An electron and a repulsive charge in a disc with a magnetic field: local-energy bounds

In effective atomic units, H = ½(−i∇ + A)² + 1/r acts in the 2D continuum region r < 3, with ψ = 0 at r = 3. The vector potential A_φ = 0.125r describes a uniform field B = 0.25. States go as e^(imφ). Bound E, the lowest level with m = −3, from both sides. Levels are counted within that sector.

Bounds, including intermediate ones, are rounded outwards (lower ones down, upper ones up). Gaps and shortfalls come from the printed numbers.

Here ½(m/r + A_φ)² = 4.5/r² − 0.375 + 0.0078125r². Since 1/r − 0.375 + 0.0078125r² ≥ 11/384, and the lowest level without it is at least 2.261, E ≥ 2.289.

Put r = 3x and write the radial function as r³ f(x). On 0 < x < 1,
  Hf = [−64x f″ − 448f′ + (384 − 432x + 81x³)f]/(1152x).
The boundary condition is f(1) = 0. If f > 0 inside, E lies between the extremes of the local energy e = Hf/f (Barta). For e to stay finite, f needs f′(0) = (6/7)f(0) (the cusp) and f″(1) = −7f′(1).

For f = a₀ + a₁x + a₂x² + a₃x³ that means 6a₀ − 7a₁ = 0, a₀ + a₁ + a₂ + a₃ = 0 and 7a₁ + 16a₂ + 27a₃ = 0, so f = 77 + 66x − 309x² + 166x³ = (1 − x)(77 + 143x − 166x²). Then e = (102832 − 41840x + 25983x² + 3861x³ − 4482x⁴)/(29568 + 54912x − 63744x²), which is least near x = 0.49 and greatest at x = 1, so 2.15 ≤ E ≤ 4.17.

Degree 5 allows:
  f = (1 − x)(7 + 13x − 9x² − 19x³ + 12x⁴) = 7 + 6x − 22x² − 10x³ + 31x⁴ − 12x⁵,
  f′ = 6 − 44x − 30x² + 124x³ − 60x⁴,
  f″ = −44 − 60x + 372x² − 240x³,
  1152x·Hf = 21808x + 6240x² − 73129x³ + 58950x⁴ − 19782x⁵ + 4374x⁶ + 2511x⁷ − 972x⁸,
  e = (21808 + 28048x − 45081x² + 13869x³ − 5913x⁴ − 1539x⁵ + 972x⁶)/(8064 + 14976x − 10368x² − 21888x³ + 13824x⁴).
Expand both polynomials in x^j(1 − x)^(6 − j):
j | numerator | denominator | ratio
0 | 21808 | 8064 | 2.704
1 | 158896 | 63360 | 2.508
2 | 422279 | 185472 | 2.277
3 | 550185 | 247680 | 2.221
4 | 372808 | 156672 | 2.380
5 | 119006 | 43776 | 2.719
6 | 12164 | 4608 | 2.640
The denominators are positive, so f has no other zero and e is a weighted mean of the ratios. Rows 3 and 5 prove 2.221 ≤ E ≤ 2.719. Subdivision sharpens that to 2.332 ≤ E ≤ 2.705, with e least near x = 0.46.

The next level in the sector is Δ ≈ 3.15 higher. Polynomials fitted to flatten e about a numerical solution's energy, checked exactly, give:
degree | lower | upper | gap/Δ | seconds
5 | 2.34 | 2.53 | 0.060 | 0.01
7 | 2.430 | 2.445 | 0.0048 | 0.01
9 | 2.43731 | 2.43781 | 1.6e-4 | 0.02
11 | 2.437562 | 2.437573 | 3.5e-6 | 0.02
14 | 2.437567487 | 2.437567513 | 8.3e-9 | 0.03

At E ≈ 2.438 the eigenfunction's series begins 1 + 0.857x − 2.84x² − 2.24x³ + 3.29x⁴ + 2.44x⁵, and f/7 begins 1 + 0.857x − 3.14x² − 1.43x³ + 4.43x⁴ − 1.71x⁵. The printed f of degree 5 has ⟨r⟩ ≈ 2.051, against 2.032 for the eigenfunction (both uncertified). Its bounds are 0.12 Δ apart, while its mean energy is only 6.2e-4 Δ above E (from unrounded values). The comparison bound falls short of the best upper bound by 0.047 Δ (potential's minimum).

Local-energy bounds on the lowest level at five values of m:
m | lower | upper
1 | 1.6171 | 1.6172
0 | 1.2196 | 1.2197
−1 | 1.3671 | 1.3672
−2 | 1.8088 | 1.8089
−3 | 2.4375 | 2.4376
So E lies above the lowest levels of m = 1, 0, −1 and −2.